Thermal correlation of the spin-½ transverse-field Ising ferromagnet on the kagome lattice at T = 4

The infinite kagome lattice has sites A, B and C in each cell (x,y). The bonds are A–B, A–B(−1,0), A–C, A–C(0,−1), B–C, B–C(1,−1) and their translates, where a bare letter means cell 0. Each site has Pauli matrices X, Y, Z, and H is the sum of −XᵢXⱼ over bonds and −2 Zᵢ over sites. Bound ⟨X₁X₂⟩, where spin 1 is on A and spin 2 is on B, in any equilibrium state at temperature T = 4 that has all of H's symmetries.

Bounds are rounded outwards (lower ones down, upper ones up), unless marked "about". Gaps come from the printed numbers.

In equilibrium no local operator a can lower the free energy, which gives the energy–entropy balance ⟨a†[H,a]⟩/T ≥ ⟨a†a⟩ ln(⟨a†a⟩/⟨aa†⟩). The right side is convex, and so at least its tangent (1 + t)⟨a†a⟩ − c⟨aa†⟩ whenever c ≥ eᵗ.

Number the nearby sites 3 = B(−1,0), 4 = C, 5 = C(0,−1), 6 = A(1,0), 7 = C(1,−1). Then [H, X₁] = −4iY₁ and [H, Z₁] = 2iY₁X₂ + 2iY₁X₃ + 2iY₁X₄ + 2iY₁X₅, and so on. Symmetry, with complex conjugation, reduces the averages needed below to m₁ = ⟨X₁X₂⟩, m₂ = ⟨Y₁Y₂⟩, m₃ = ⟨Z₁Z₂⟩, m₄ = ⟨X₂X₃⟩, m₅ = ⟨X₂X₅⟩, m₆ = ⟨Z₁⟩, m₇ = ⟨Z₁X₂X₃⟩, m₈ = ⟨X₁X₂Z₄⟩ and m₉ = ⟨Z₁X₂X₅⟩. Each inequality is scaled to whole numbers.

For a lower bound:
a = Z₂ has ⟨a†a⟩ = 1, ⟨aa†⟩ = 1 and ⟨a†[H,a]⟩ = 8m₁, and with t = 0, c = 1 gives m₁ ≥ 0.
So m₁ ≥ 0.

For an upper bound:
a = X₁X₂ + Y₁Y₂ + Z₁Z₂ has ⟨a†a⟩ = 3 − 2m₁ − 2m₂ − 2m₃, ⟨aa†⟩ = 3 − 2m₁ − 2m₂ − 2m₃ and ⟨a†[H,a]⟩ = 16m₁ − 8m₄ − 8m₅, and with t = 0, c = 1 gives 2m₁ − m₄ − m₅ ≥ 0.
a = X₂ − iY₂ − X₁Z₂ has ⟨a†a⟩ = 3 + 2m₁ + 2m₆, ⟨aa†⟩ = 3 − 2m₁ − 2m₆ and ⟨a†[H,a]⟩ = 12 + 24m₁ + 4m₂ + 4m₄ + 4m₅ + 14m₆ + 2m₇ + 2m₈ + 2m₉, and with t = 2, c = 15/2 gives 33 − 30m₁ + 2m₂ + 2m₄ + 2m₅ − 35m₆ + m₇ + m₈ + m₉ ≥ 0.
a = Z₂ + iX₁Y₂ − iY₁X₂ − Z₁ has ⟨a†a⟩ = 4 + 4m₁ + 4m₂ − 4m₃, ⟨aa†⟩ = 4 − 4m₁ − 4m₂ − 4m₃ and ⟨a†[H,a]⟩ = 8 + 40m₁ + 8m₂ − 8m₃ + 8m₄ + 8m₅, and with t = 2, c = 15/2 gives 10 − 16m₁ − 20m₂ − 10m₃ + m₄ + m₅ ≥ 0.
a = Z₂ + iX₁Y₂ + iY₁X₂ + Z₁ has ⟨a†a⟩ = 4 + 4m₁ − 4m₂ + 4m₃, ⟨aa†⟩ = 4 − 4m₁ + 4m₂ + 4m₃ and ⟨a†[H,a]⟩ = 8 + 40m₁ − 8m₂ + 8m₃ + 8m₄ + 8m₅ + 32m₆, and with t = 2, c = 15/2 gives 10 − 16m₁ + 20m₂ + 10m₃ + m₄ + m₅ + 4m₆ ≥ 0.
Added with weights 20, 1, 9, 9, these make 213 − 278m₁ + 2m₂ + m₆ + m₇ + m₈ + m₉ ≥ 0. As no m exceeds 1 in size, m₁ ≤ 219/278, about 0.788.

Imposing this for every a on k connected sites, at 12 equally spaced t up to ±1.375, with stationarity and positive density matrices on k + 1 sites, is a semidefinite program. Gaps are relative to the last interval's midpoint, 0.352.
k | shapes of k sites | unknown averages | m₁ ≥ | m₁ ≤ | gap | time
1 | 1 | 4 | −0.003 | 0.982 | 280% | 0.08 s
2 | 1 | 23 | 0.082 | 0.656 | 163% | 0.1 s
3 | 3 | 139 | 0.139 | 0.564 | 121% | 4 s

At k = 3, the range is [−0.334, 0.849] without the balance inequalities, [0.138, 0.774] with only the negative t, [0.114, 0.565] with only the positive t, and [0.134, 0.658] with four t up to ±1.125. Leaving out stationarity gives [0.127, 0.602]. At other temperatures, with the t spaced to suit, it is [0.055, 0.081] at T = 16, [0.095, 0.214] at T = 8, [0.170, 0.768] at T = 2 and [0.175, 0.768] at T = 1.